Ground-state energy of a 6:2:1 mixture of point ions with Z = 3, 4 and 6 in 2 dimensions

Classical point ions of the species P, Q and R, with charges Z = 3, 4 and 6, fill a plane in the proportions 6:2:1. The pair energy is Z_i Z_j/r. A rigid background of charge density −1 neutralizes them, so a formula unit takes the area 32. Bound E₀, the infimum of the energy per formula unit P₆Q₂R over all periodic arrangements, with any cell.

Bounds are rounded outwards (lower ones down, upper ones up). Gaps and other differences come from the printed bounds.

Write 1/r = ∫ exp(−τr²) dτ/√(πτ). Each Gaussian is nonnegative and so is its transform, so it contributes at least the larger of 0 and ½[32π/τ − 122], from the mean density and ΣZ² = 122, before the background removes the first term. They cross at τ = (16/61)π. Integrating gives Onsager's smearing bound, E₀ ≥ −2 × 122 × √(16/61) ≥ −124.97.

Neutral crystals can coexist as thick slabs, and their energies add. The table gives Ewald energies per particle. It has the pure crystals and the best compounds tried (overall or for this composition), whose free parameters are tuned within a range.
formula | structure type | if unmixed | change | value, at most
P | triangular | – | – | −10.18713
Q | triangular | – | – | −15.68412
R | triangular | – | – | −28.81357
P₂R | centred honeycomb | −16.39594 | −0.0058 | −16.40172
P₂R | double rows (b/a = 2) | −16.39594 | −0.00059 | −16.39653
Q₂R | centred honeycomb | −20.06060 | 0.0011 | −20.05953
P₄R | squares in squares | −13.91242 | −0.0033 | −13.91571
The lowest combination with the right composition is 4 P + 2 Q + P₂R, with E ≤ −121.321. Here P₂R is p6mm with a = 3.722, R at (0, 0), P at (1/3, 2/3).

More generally, replace each pair energy by a smooth h_ij(r) that is no larger. If the matrix of Fourier transforms ĥ_ij(k) is positive semidefinite, the sum of h over all pairs and self-pairs is a sum of squares over k, so keeping k = 0 alone gives E₀ ≥ [Σ n_i n_j ∫(h_ij − v_ij)/32 − Σ n_i h_ii(0)]/2, where n = 6, 2, 1 and v_ij is the true pair energy. A semidefinite program takes h_ij as a Gaussian-smoothed pair energy plus a polynomial in r² times a Gaussian, and interval arithmetic verifies it. Its dual is the relaxed optimum, a set of neighbour shells (uncertified, and counted only above 0.02 neighbours) that no crystal need have. The table has the nearest shell of the pairs with R. Gaps are relative to the size of the upper bound.
method | R around P | R around Q | R around R | lower bound | gap | seconds (per Gaussian width)
Gaussians | – | – | – | −124.97 | 3.0% | –
degree 3 | 1.27 at 2.41 | – | – | −121.648 | 0.27% | 0.3
degree 7 | 1.24 at 2.24 | 63.9 at 4.62 | – | −121.473 | 0.13% | 0.6
degree 15 | 1.2 at 2.22 | 3.59 at 3.82 | 1.3 at 4.57 | −121.460 | 0.11% | 1.3
degree 25 | 1.2 at 2.22 | 3.49 at 3.80 | 1.06 at 4.45 | −121.460 | 0.11% | 3.0
So −121.460 ≤ E₀ ≤ −121.321. For comparison, P has 6 P around P at 1.86; Q has 6 Q around Q at 2.15; P₂R has 3 P around P at 2.15, 3 R around P at 2.15 and 6 R around R at 3.72.

Do the species mix? For one species with Z = 1 at density 1, the same method proves an energy ε of at least −1.9605158 per particle. By scaling, a fully separated state, whatever its crystals, has E ≥ Σ n Z^(3/2) ε ≥ −121.305, and the pure crystals above give E ≤ −121.304. The combination above is lower, so mixing saves between 0.016 and 0.156 per formula unit.